Moment hierarchy for the spin-1/2 XYZ model in a field on a five-coordinated tetragonal net, J = (1, 0.5), η = 0.5, Δ = −0.3, h = 0.6

Spins 1/2 with Pauli matrices X, Y, Z sit on an infinite five-coordinated tetragonal net. Its 3D cell has four sites (A1 to A4), and A2(0,1,0) is A2 shifted by (0,1,0) cells. Each cell's ten bonds form two symmetry classes:
class 1, J₁ = 1: A1–A2, A1–A2(0,1,0), A1–A3, A1–A3(−1,0,0), A2–A4, A2–A4(−1,0,0), A3–A4(0,0,−2), A3–A4(0,1,−2) (making separate nets)
class 2, J₂ = 0.5: A1–A4(0,1,−1), A2–A3(−1,0,1) (making dimers)
H = Σ J (XᵢXⱼ + η YᵢYⱼ + Δ ZᵢZⱼ) − h Σ Zᵢ counts each bond once, with η = 0.5, Δ = −0.3 and h = 0.6. Bound the ground-state energy per site, e.

Bounds and proved ranges are rounded outwards (lower ends down, upper ends up). Gaps and percentages come from the printed numbers.

Let x₁, x₂ be the means of ⟨XX⟩ over each class, y₁, y₂ those of ⟨YY⟩ over each class, z₁, z₂ those of ⟨ZZ⟩ over each class and m that of ⟨Z⟩ over the sites. Then e = 2x₁ + 0.25 x₂ + y₁ + 0.125 y₂ − 0.6 z₁ − 0.075 z₂ − 0.6 m. Let each bond take the field (2/15)|J| from each end. One bond splits into blocks with ZZ = −1 and 1, with levels −1.2, 1.8, −13/15, 4/15 in class 1; −0.6, 0.9, −13/30, 2/15 in class 2. Term by term, e ≥ −2 × 1.2 − (1/2) × 0.6 = −2.7000.

Any state bounds e from above. These repeat a unit along the given cell vectors, perhaps with commuting or disjoint gates on top, so that interval arithmetic can evaluate them on the infinite lattice.
optimized unit | repeated by | e ≤
eight unentangled spins | (1,0,0) (0,1,0) (0,0,2) | −2.3071
eight spins with 20 commuting gates exp(−iθSᶻSᶻ), one a bond, in local axes | (1,0,0) (0,1,0) (0,0,2) | −2.3117
one 16-site cluster | (1,1,0) (1,0,−2) (1,−1,0) | −2.3094
one 16-site cluster joined by four 4-site gates | (1,1,0) (1,−1,0) (0,0,2) | −2.3110

The matrix ⟨P†Q⟩ over any list of operators is positive semidefinite in every state. A ground state averaged over symmetries keeps its energy, so entries can be equated under translations and 8 point operations, and many vanish or coincide by spin symmetries and time reversal. Optimizing over the remaining entries, or moments, is a semidefinite program, whose dual certificate is verified in interval arithmetic. The list is centred on A1, with 1 included, and reach is the sum of an operator's sites' distances from the centre, in bonds. For example, with A1, A2, A4(0,1,−1), A3 as sites 0 to 3, the matrix's real part includes
P \ Q | X₀ | X₁ | X₂ | iZ₀Y₂ | iZ₀Y₃
X₀ | 1 | x₁ | x₂ | y₂ | y₁
X₁ | x₁ | 1 | ⟨X₁X₂⟩ | 0 | 0
X₂ | x₂ | ⟨X₁X₂⟩ | 1 | −z₂ | 0
iZ₀Y₂ | y₂ | 0 | −z₂ | 1 | ⟨Y₂Y₃⟩
iZ₀Y₃ | y₁ | 0 | 0 | ⟨Y₂Y₃⟩ | 1

rung | operators added (how many) | moments | e ≥ | relative gap to −2.3117 | seconds
1 | X, Y, Z to reach 1 (18); H's own bond strings to reach 1 (15) | 51 | −2.3307 | 0.82% | <0.1
2 | X, Y, Z to reach 3 (219) | 816 | −2.3302 | 0.80% | 0.6
3 | other Pauli strings on bonds to reach 1 (30) | 1300 | −2.3154 | 0.16% | 1
4 | H's own bond strings to reach 3 (75); other Pauli strings on bonds to reach 3 (150) | 4239 | −2.3126 | 0.039% | 18

Starting from rung 3's −2.3154, each group of operators is either dropped or extended by one shell, and the extensions' gains were used to choose rung 4:
operators | e ≥ if dropped | next reach (how many) | moments | e ≥ if extended
X, Y, Z | −2.3281 | 4 (483) | 2832 | −2.3151
H's own bond strings | −2.3154 | 3 (75) | 2554 | −2.3134
other Pauli strings on bonds | −2.3302 | 3 (150) | 2985 | −2.3128
Dropping other Pauli strings on bonds costs most, 0.0148 or 400% of that rung's gap. Of the extensions that were run, that of other Pauli strings on bonds gains most, 0.0026 or 70% of that rung's gap.

Rung 4 raises the −2.7000 found by hand to −2.3126, with a separate certificate that isn't printed. So −2.3126 ≤ e ≤ −2.3117. Diagonalizing 16 sites with periods (1,1,0) (1,−1,0) (0,0,2) gives an uncertified −2.3125. Minimizing and maximizing a mean under rung 3 and e ≤ −2.3117 bounds it too.
symmetry-averaged mean | rung 4, uncertified | best trial state | proved range
x₁ | −0.962 | −0.963 | −0.977 to −0.938
x₂ | −0.962 | −0.963 | −0.977 to −0.932
y₁ | −0.030 | −0.025 | not run
y₂ | −0.014 | −0.011 | not run
z₁ | 0.006 | 0.011 | not run
z₂ | 0.022 | 0.024 | not run
m | 0.185 | 0.186 | 0.143 to 0.240
XX on A1–A2(0,0,−1) (2 steps) | 0.962 | not run | 0.933 to 0.977
XX on A1–A4(0,1,0) (2 steps) | 0.962 | not run | 0.936 to 0.977
XX on A1–A4(0,0,−1) (3 steps) | −0.962 | not run | −0.977 to −0.932
XX on A1–A1(0,0,1) (3 steps) | −0.962 | not run | not run
XX on A1–A2(0,0,1) (4 steps) | 0.962 | not run | not run

At other values of h, rung 3 and a state with commuting gates, its repeating unit and angles chosen afresh for each row, give these bounds, beside some of the rung's uncertified means:
h | e ≥ | e ≤ | relative gap | m | XX on A1–A2(0,0,−1)
0 | −2.2577 | −2.2560 | 0.075% | 0.00 | 0.99
0.2 | −2.2641 | −2.2621 | 0.088% | 0.06 | 0.99
0.4 | −2.2834 | −2.2807 | 0.12% | 0.13 | 0.98
0.8 | −2.3601 | −2.3551 | 0.21% | 0.25 | 0.93
1 | −2.4170 | −2.4112 | 0.24% | 0.31 | 0.90
1.4 | −2.5655 | −2.5616 | 0.15% | 0.43 | 0.81